A moment hierarchy for spins 1/2 on a polyhedron of 4 triangles, 4 quadrilaterals, 8 pentagons and 2 hexagons

All 24 sites have spin s = 1/2. H = Σ J Sᵢ·Sⱼ over 40 bonds:
J = 1 on the path 1–2–…–24, 1–12, 1–14, 2–4, 3–15, 5–10, 5–12, 6–8, 7–15, 9–16, 10–21, 11–24, 13–19, 13–23, 14–17, 16–21, 18–20, 22–24
It has 1.7×10⁷ states and 8 site symmetries. Enclose its ground-state energy E₀.

Bounds are rounded outwards (lower ones down, upper ones up). Gaps and percentages come from the printed bounds.

Luttinger–Tisza. As a matrix, J + diag(μ) ⪰ 0 for μ = 2.71 on {1,9,11,17}, 1.49 on {2,8,18,24}, 1.95 on {3,4,6,7,19,20,22,23}, 3.2 on {5,13,15,21} and 3.23 on {10,12,14,16}. Then H + ½Σ μSᵢ² is a sum of squares, and E₀ ≥ −½Σ μ s(s+1) = −½(4×2.71×0.75 + 4×1.49×0.75 + 8×1.95×0.75 + 4×3.2×0.75 + 4×3.23×0.75) ≥ −21.795. With s² instead, unentangled states have ⟨H⟩ ≥ −7.265.

Or split H into solvable pieces and their symmetry images, and add up the minima. S(A) sums the spins on the sites A:
  S₅·S(4,6,10,12) ≥ −(1/2)×(2 + 1) = −1.5; likewise S₁₃·S(12,14,19,23), S₁₅·S(3,7,14,16) and S₂₁·S(10,16,20,22)
  S₁·S(2,12,14) ≥ −(1/2)×(3/2 + 1) = −1.25; likewise S₉·S(8,10,16), S₁₁·S(10,12,24) and S₁₇·S(14,16,18)
  0.5 S(2,3,4)² ≥ 0.5×(1/2)×(3/2) = 0.375; likewise S(6,7,8)², S(18,19,20)² and S(22,23,24)²
Subtract the squares' s(s+1) terms, 6×0.75 = 4.5. So E₀ ≥ −4×1.5 − 4×1.25 + 4×0.375 − 4.5 = −14. Luttinger–Tisza's optimum would make S₅·S(4,6,10,12) ≈ −2.39, below its minimum.

Singlets on 1–12, 2–4, 3–15, 5–6, 7–8, 9–16, 10–11, 13–23, 14–17, 18–19, 20–21, 22–24 give E₀ ≤ −12×0.75 = −9.

Matrix-product states of spin 0 keeping 10, 30, 100 and 300 multiplets (8 s) certify E₀ ≤ −11.596, −11.773, −11.822 and −11.823. From below, minimize ⟨H⟩ over moments that obey ⟨O†O⟩ ≥ 0 for O in a growing span of operators, and two commutator conditions that any ground state meets. Quadratics are Sᵢ·Sⱼ, Sᵢ×Sⱼ and the symmetric traceless tensors SᵢᵃSⱼᵇ. Gaps are relative to the best trial energy, −11.823:
  the identity and the 24 spins, which is Luttinger–Tisza with the best μ (45 moments, <0.1 s): E₀ ≥ −21.748, gap 84%
  + quadratics on the 40 bonds (330 moments, 0.1 s): E₀ ≥ −13.171, gap 11%
  + quadratics on 116 pairs within distance 2 (1917 moments, 4 s): E₀ ≥ −12.847, gap 8.7%
  + ⟨[H, Sᵢ·Sⱼ×Sₖ]⟩ = 0 on connected sites (1917 moments, 4 s): E₀ ≥ −12.841, gap 8.6%
  + ⟨[O†, [H, O]]⟩ ≥ 0 on bonds (1917 moments, 4 s): E₀ ≥ −12.705, gap 7.5%
So −0.5294 ≤ E₀/24 ≤ −0.4926. Entanglement gains at least −7.265 + 11.823 = 4.558, and the enclosure's width, 0.882, is 19% of that.

The quadratics gain 8.901 in reaching −12.847. That bound falls to −12.903 (under 1% of the gain lost) without Sᵢ·Sⱼ, falls to −13.170 (4% of the gain lost) without Sᵢ×Sⱼ and falls to −12.860 (under 1% of the gain lost) without the tensors.

Uncertified mean ⟨Sᵢ·Sⱼ⟩ in the last relaxation (trial state in brackets), for 68 of the 276 pairs:
  distance 1: −0.472 (−0.493) on 4 pairs like 1–2, −0.333 (−0.292) on 8 pairs like 1–12, −0.174 (−0.120) on 8 pairs like 2–3, −0.365 (−0.428) on 4 pairs like 3–4, −0.368 (−0.335) on 8 pairs like 3–15, −0.296 (−0.271) on 8 pairs like 5–10
  distance 2: 0.036 (0.031) on 8 pairs like 1–3
  distance 3: −0.042 (−0.022) on 8 pairs like 1–6
  distance 4: 0.038 (0.048) on 4 pairs like 1–8
  distance 5: −0.166 (−0.071) on 8 pairs like 2–20
The pieces' gap of 18% arises as the trial state's unrounded correlations give S₅·S(4,6,10,12) ≈ −1.21 against −1.5, S₁·S(2,12,14) ≈ −1.08 against −1.25 and 0.5 S(2,3,4)² ≈ 0.46 against 0.375.

With ⟨H⟩ at most the trial energy, quadratics and commutators certify that in any ground state ⟨Sᵢ·Sⱼ⟩, averaged over the 8 pairs like 2–3, is in [−0.456, 0.032], which leaves its sign open. Likewise S(S+1) ≤ 12.6, so the total spin is at most 3.